Quantum bond vibrations in an acyclic C₁₃H₁₅⁺ skeleton

In a Su–Schrieffer–Heeger model without Coulomb terms, 12 π electrons in all, each of spin ½, move on 13 carbon atoms, bonded along 1–2–3–4–5–6–7–8–9–10–11–12, 10–13. The one-electron matrix h has −t on each of the 12 bonds, and each t is the coordinate of its own untruncated oscillator, with the potential (t − 1)²/κ and the quantum ω. In units of an unstrained bond's hopping, κ = 1 and ω = 0.1. Enclose the ground energy E, counted from the free oscillators' zero-point energy.

Bounds are rounded outwards (lower ones down, upper ones up), and both terms of a bond's energy are rounded so as to lower it. The tables' gaps come from the printed numbers.

At t = 1, det(x + h) = x(x⁴ − 4x² + 2)(x⁸ − 8x⁶ + 20x⁴ − 17x² + 3). The occupied Hückel levels are −2.015, −1.848, −1.548, −1.143, −0.765, −0.486, which give −15.610. A Lewis structure that doubles 2–3, 4–5, 6–7, 8–9, 10–13, 11–12, at t = 2, gives E ≤ −6·3 = −18.

At any geometry the electrons' energy is at least −tr|X| − μ, with X = h − μ, and tr|X| ≤ tr(A + XA⁻¹X)/2 for every matrix A > 0. That is quadratic in the t's, so H lies above a set of softened harmonic oscillators. For μ = 0 and a diagonal A, each atom adds −A/2. A bond gains −ct², with c the mean of 1/A on its two atoms, and its ground energy is −c/(1 − κc) + (ω/2)(√(1 − κc) − 1).
A = 2.4, as in McClelland's bound, gives E ≥ −13·1.2 − 12(0.7143 + 0.0119) = −24.3144. Better, take A = 1.9 on the three atoms with one bond, 2.4 on the nine atoms with two bonds and 2.9 on the one atom with three bonds:
two bonds of type 1–2: c = 215/456, 1 − κc = 241/456, energy −0.8922 − 0.0137
one bond of type 1–3: c = 240/551, 1 − κc = 311/551, energy −0.7718 − 0.0125
seven bonds of type 2–2: c = 5/12, 1 − κc = 7/12, energy −0.7143 − 0.0119
two bonds of type 2–3: c = 265/696, 1 − κc = 431/696, energy −0.6149 − 0.0107
So E ≥ −(3·1.9 + 9·2.4 + 1·2.9)/2 − 2·0.9059 − 1·0.7843 − 7·0.7262 − 2·0.6256 = −24.0307.

From above, relaxing the bonds to t = 1 + κp, with p the bond order, moves the levels to −3.22, −2.99, −2.55, −1.99, −1.50, −1.02, at an elastic cost of 5.504. From the unrounded levels, that determinant gives E ≤ −21.021, and mixing in states with one phonon and one electron–hole pair gives E ≤ −21.071 (30 ms). The unrounded levels' HOMO–LUMO gap goes from 0.486 to 1.024. The tables give upper minus lower bound relative to the upper bound's gain over Hückel, here 5.461. The choice A = |X|, with μ at the Fermi level, makes the inequality exact at one geometry. At the relaxed one its diagonal is 1.76, 2.30, 2.03, 2.19, 2.04, 2.18, 2.04, 2.20, 2.01, 2.54, 2.25, 1.86, 1.64. The first two rows are worked above, and the last bound is a separate certificate with a full matrix A.
A | E ≥ | gap
a number | −24.3144 | 59%
by number of bonds | −24.0307 | 54%
|X| with every t ≈ 1.65 | no bound: the oscillators are unstable | undefined
|X| at the relaxed geometry | no bound: the oscillators are unstable | undefined
optimized (30 ms) | −21.298 | 4.2%

The optimized A leaves frequencies of 0.26, 0.33, 0.39, 0.44, 0.49, 0.59, 0.64, 0.69, 0.72, 0.75, 0.77, 0.78 times ω. Against the determinant it loses 0.277, 6.2% of that in the potential's minimum and 93.8% in zero-point energy, while the phonon admixture gains 0.050. Uncertified:
bonds | Hückel p | relaxed t | mean t in the lower bound
1–2 | 0.83 | 1.90 | 1.88
2–3 | 0.52 | 1.42 | 1.43
3–4 | 0.70 | 1.76 | 1.73
4–5 | 0.60 | 1.54 | 1.55
5–6 | 0.64 | 1.65 | 1.64
6–7 | 0.65 | 1.66 | 1.64
7–8 | 0.59 | 1.54 | 1.54
8–9 | 0.71 | 1.77 | 1.74
9–10 | 0.48 | 1.40 | 1.41
10–11 | 0.40 | 1.30 | 1.31
10–13 | 0.76 | 1.86 | 1.83
11–12 | 0.91 | 1.95 | 1.94

one change | range of relaxed t | E ≥, relaxed A | E ≥, optimized A | E ≤ | gap
ω = 0.03 | as above | unstable | −21.110 | −21.037 | 1.3%
ω = 0.3 | as above | unstable | −21.780 | −21.156 | 11%
ω = 0.5 | as above | unstable | −22.221 | −21.227 | 18%
ω = 1 | as above | unstable | −23.222 | −21.369 | 32%
κ = 0.1 | 1.04 to 1.09 | −16.180 | −16.180 | −16.150 | 5.6%
κ = 0.2 | 1.08 to 1.18 | −16.748 | −16.747 | −16.691 | 5.2%
κ = 0.3 | 1.11 to 1.28 | −17.317 | −17.315 | −17.234 | 5.0%
κ = 1.2 | 1.34 to 2.15 | unstable | −22.448 | −22.180 | 4.1%
κ = 1.5 | 1.40 to 2.45 | unstable | −24.195 | −23.854 | 4.1%